Ground-state positivity for eight Pauli strings on three qubits

Each site has a spin ½ with Pauli matrices X, Y, Z, and a string is a product of these. Without a trial state, bound ⟨O⟩ from below in every ground state, for
  (a) H = −X₁ + 2Z₂ + 2Z₃ + 2X₁Z₃ − 2Y₁Z₃ + 2Z₂X₃ + X₁Z₂Z₃ + 2Y₁X₂Y₃
    O = −Z₂X₃
  (b) H = −X₁ + 2Z₂ + 2Z₃ − 2X₁Z₃ − 2Y₁Z₃ + 2Z₂X₃ + 2X₁Z₂Z₃ − Y₁X₂Y₃
    O = −Z₂X₃

Lower bounds are rounded down. Percentages come from the rounded numbers as printed.

(a) No operator A can lower a ground state's energy E₀, so ⟨A†[H, A]⟩ = ⟨A†(H − E₀)A⟩ ≥ 0. Write Re for the Hermitian part. A commutator with H has mean 0 in any eigenstate. Take
  A₁ = Y₃ − 4iZ₂Z₃
    [H, A₁] = −4iX₃ − 4iX₁X₃ + 4iY₁X₃ + 4iZ₂Z₃ − 16Y₃ − 2iX₁Z₂X₃
    Re(A₁†[H, A₁]) = −32 − 4Z₃ − 4X₁Z₃ + 4Y₁Z₃ − 68Z₂X₃ − 2X₁Z₂Z₃
  i[H, X₁Z₂Y₃]/2 = 2X₁Z₂X₃ + 2Z₂X₃ − 2X₁Z₃ + X₃, whose mean is 0
Let W = 7Re(A₁†[H, A₁]) − 2(i[H, X₁Z₂Y₃]/2), and compare it with O term by term:
operator | coefficient in W | in 480·O
Z₂X₃ | 7·(−68) − 2·2 = −480 | −480
Z₃ | 7·(−4) = −28 | 0
X₁Z₃ | 7·(−4) − 2·(−2) = −24 | 0
Y₁Z₃ | 7·4 = 28 | 0
X₁Z₂Z₃ | 7·(−2) = −14 | 0
X₁Z₂X₃ | −2·2 = −4 | 0
X₃ | −2 | 0
1 | 7·(−32) = −224 | 0
So 480·O = W + 224 + 28Z₃ + 24X₁Z₃ − 28Y₁Z₃ + 14X₁Z₂Z₃ + 4X₁Z₂X₃ + 2X₃. As ⟨W⟩ ≥ 0 and no string's mean exceeds 1 in size, ⟨O⟩ ≥ (224 − 28 − 24 − 28 − 14 − 4 − 2)/480 = 31/120 ≥ 0.2583.

Numerically (uncertified) the mean is 0.492, of which the bound proves 53%.

(b) Take
  A₁ = Y₃ − 4iZ₂Z₃
    [H, A₁] = −4iX₃ + 4iX₁X₃ + 4iY₁X₃ + 4iZ₂Z₃ − 16Y₃ − 4iX₁Z₂X₃
    Re(A₁†[H, A₁]) = −32 − 4Z₃ + 4X₁Z₃ + 4Y₁Z₃ − 68Z₂X₃ − 4X₁Z₂Z₃
Let W = 7Re(A₁†[H, A₁]):
operator | in W | in 476·O
Z₂X₃ | 7·(−68) = −476 | −476
Z₃ | 7·(−4) = −28 | 0
X₁Z₃ | 7·4 = 28 | 0
Y₁Z₃ | 7·4 = 28 | 0
X₁Z₂Z₃ | 7·(−4) = −28 | 0
1 | 7·(−32) = −224 | 0
So 476·O = W + 224 + 28Z₃ − 28X₁Z₃ − 28Y₁Z₃ + 28X₁Z₂Z₃. Thus ⟨O⟩ ≥ (224 − 28 − 28 − 28 − 28)/476 = 4/17 ≥ 0.2352.

Numerically the mean is 0.323, of which the bound proves 73%.